Resonant atoms and molecules on the rhombic chain at filling 2

Each site of the infinite rhombic chain (each hub A is linked to the next through two B sites in parallel) holds any number of atoms a and molecules b, with n = n_a + 2n_b. An A site (1/3 of all) has 4 neighbours, and a B site has 2 neighbours.
H = −Σ_⟨ij⟩ K_ij + Σ u_i, with K_ij = a_i†a_j + ½b_i†b_j + h.c. and u = 30n(n − 1) + 60n_b − 15(b†a² + h.c.).
Bound e, the lowest energy per site at mean density ⟨n⟩ = 2.

Bounds and percentage ranges are rounded outwards (lower ends down, upper ends up). Gaps and other percentages come from the printed numbers.

Anderson's bound writes H as a sum of overlapping cluster Hamiltonians h, each at least its lowest level. A chemical potential handles the density: replacing u by v = u − 80n shifts e by −160. Each h conserves N = Σ n, so small N can be diagonalized (levels at or near the minimum are rounded down, to certified floors). For the tail of large N, h is bounded by a sum of one-site floors, since ±K_ij ≤ n_i + n_j, and b†a² + h.c. ≤ 4n_b + ¼n_a(n_a − 1) gives u ≥ −(105/4)n + (105/4)n².
A bond, from A to B, has h = −K₁₂ + ¼v₁ + ½v₂. For N = 0…4 the lowest levels are 0, −40.05, −60.323, −73.923, −80.5178. For whole n the floor is 6.5625n² − 27.5625n ≥ 8n − 47.625 on A and 13.125n² − 54.125n ≥ 8n − 71.75 on B, so h ≥ 8N − 119.375, which is at least −79.375 from N = 5 on. So e ≥ 160 + 4/3 × (−80.5178) ≥ 52.642.

For the star of bonds around an A site, let h be 0.92u − 72.9n at the centre, plus the mean of 0.32u − 19.2n − 2.16K over its 4 neighbours. For N = 0…13 the lowest levels are 0, −72.917, −96.914, −101.907, −106.803, −111.598, −116.287, −117.13, −117.798, −118.292, −118.5994, −115.092, −111.328, −107.31. For whole n the floor is 24.15n² − 99.21n ≥ 6n − 113.82 on the centre and 2.1n² − 7.44n ≥ 6n − 21.42 on each of 4 tips, so h ≥ 6N − 199.5, which is at least −115.5 from N = 14 on.
For the star of bonds around a B site, let h be 0.84u − 67.9n at the centre, plus the mean of 0.04u − 2.3n − 0.92K over its 2 neighbours. For N = 0…10 the lowest levels are 0, −67.906, −91.099, −92.326, −93.48, −93.666, −93.7213, −92.814, −91.725, −89.712, −87.47. For whole n the floor is 22.05n² − 90.87n ≥ 3n − 99.54 on the centre and 0.525n² − 2.135n ≥ 3n − 12.55 on each of 2 tips, so h ≥ 3N − 124.64, which is at least −91.64 from N = 11 on.
The stars add up to H with u replaced by u − 77.5n, so e ≥ 155 + 1/3 × (−118.5994) + 2/3 × (−93.7213) ≥ 52.986.

Trial states bound e from above. The best Gutzwiller product of one-site states that was found has n = 2 on A, and n = 2 on B. On-site energy 53.258 and hopping 0 give e ≤ 53.258. Products of clusters of 2 and 1 sites, holding 1/4 of the bonds, give 53.200. A pair gas starts from n = 2 everywhere, each site in its lowest state, with energy 53.2577. Exciting a bond to the normalized first-order correction to its two sites costs Δ = 57.02, with matrix element τ = 3.159. Let ψ be the square root of a distribution that excites disjoint bonds with weight y² each, y = 0.055. As ψ ≥ 0 and no off-diagonal element of H is positive, other hops can be dropped, and a bond that is excited with probability w adds at most w(Δ − 2τ/y). The monomer–dimer recursion gives w ≥ 0.002980. With 4/3 bonds per site that adds at most −0.2298, so e ≤ 53.028. Matrix-product states of bond dimension 2, 4, 8 and 12 give 53.162, 53.045, 53.023 and 53.023.

In the table, a cluster's bonds first have equal weights within a class, each with its share of its ends. Then each u, n and bond gets its own weight. The chemical potential is optimized for every entry. Sectors up to the listed N (lower for a row's smaller clusters) are certified one by one, on symmetric states, which hold the lowest level by Perron–Frobenius. Gaps from the reweighted bounds to 53.023 are relative to T = 0.474, the size of the hopping energy in the matrix-product state.
clusters | sites | N ≤ | states in the largest sector | e ≥ (equal) | e ≥ (reweighted) | gap | seconds
bonds | 2 | 18 | 385 | 52.643 | 52.643 | 80% | 0.3
pairs of adjacent bonds | 3, 3 | 9 | 228 | 52.835 | 52.909 | 24% | 0.5
4-rings | 4 | 12 | 1938 | 52.940 | 52.940 | 18% | 0.3
stars | 5, 3 | 14 | 4624 | 52.921 | 52.986 | 7.8% | 1

Once averaged over the lattice's symmetries, a state has the same ⟨n⟩, ⟨u⟩ and ⟨K⟩ throughout each class, and reweighting exploits that. The optimum of the equally weighted stars has these uncertified averages:
part | averages | its best share of the class's u or K
α: 1 A site of degree 4 | ⟨n⟩ = 2.00, ⟨u⟩ = 53.91 | 0.92
β: 4 B sites of degree 1 | ⟨n⟩ = 2.00, ⟨u⟩ = 53.42 | 0.16
4 bonds α–β | ⟨K⟩ = 0.48 | 0.54
γ: 1 B site of degree 2 | ⟨n⟩ = 2.00, ⟨u⟩ = 53.72 | 0.84
δ: 2 A sites of degree 1 | ⟨n⟩ = 2.00, ⟨u⟩ = 53.51 | 0.08
2 bonds γ–δ | ⟨K⟩ = 0.57 | 0.46
After reweighting, ⟨u⟩ = 53.72 on A sites, ⟨u⟩ = 53.49 on B sites and ⟨K⟩ = 0.43 on bonds. Leaving the weights of n, of u or of the bonds unoptimized gives 52.933, 52.923 or 52.980. With all weights free, also making equivalent sites agree on every P(n) up to n = 5 gives 52.987. Thus 52.987 ≤ e ≤ 53.023, and the Gutzwiller bound is too high by 49% to 58% of T.

With the hopping scaled by s, using reweighted stars (the Gutzwiller bound stays at 53.258):
s | e ≥
1/4 | 53.242
1/2 | 53.194
3/4 | 53.109
5/4 | 52.819
3/2 | 52.607
2 | 52.036
As e is concave in s, the true hopping energy at s = 1 is at least (52.819 − 53.023)/0.25 = −0.816 and at most (53.023 − 53.109)/0.25 = −0.344.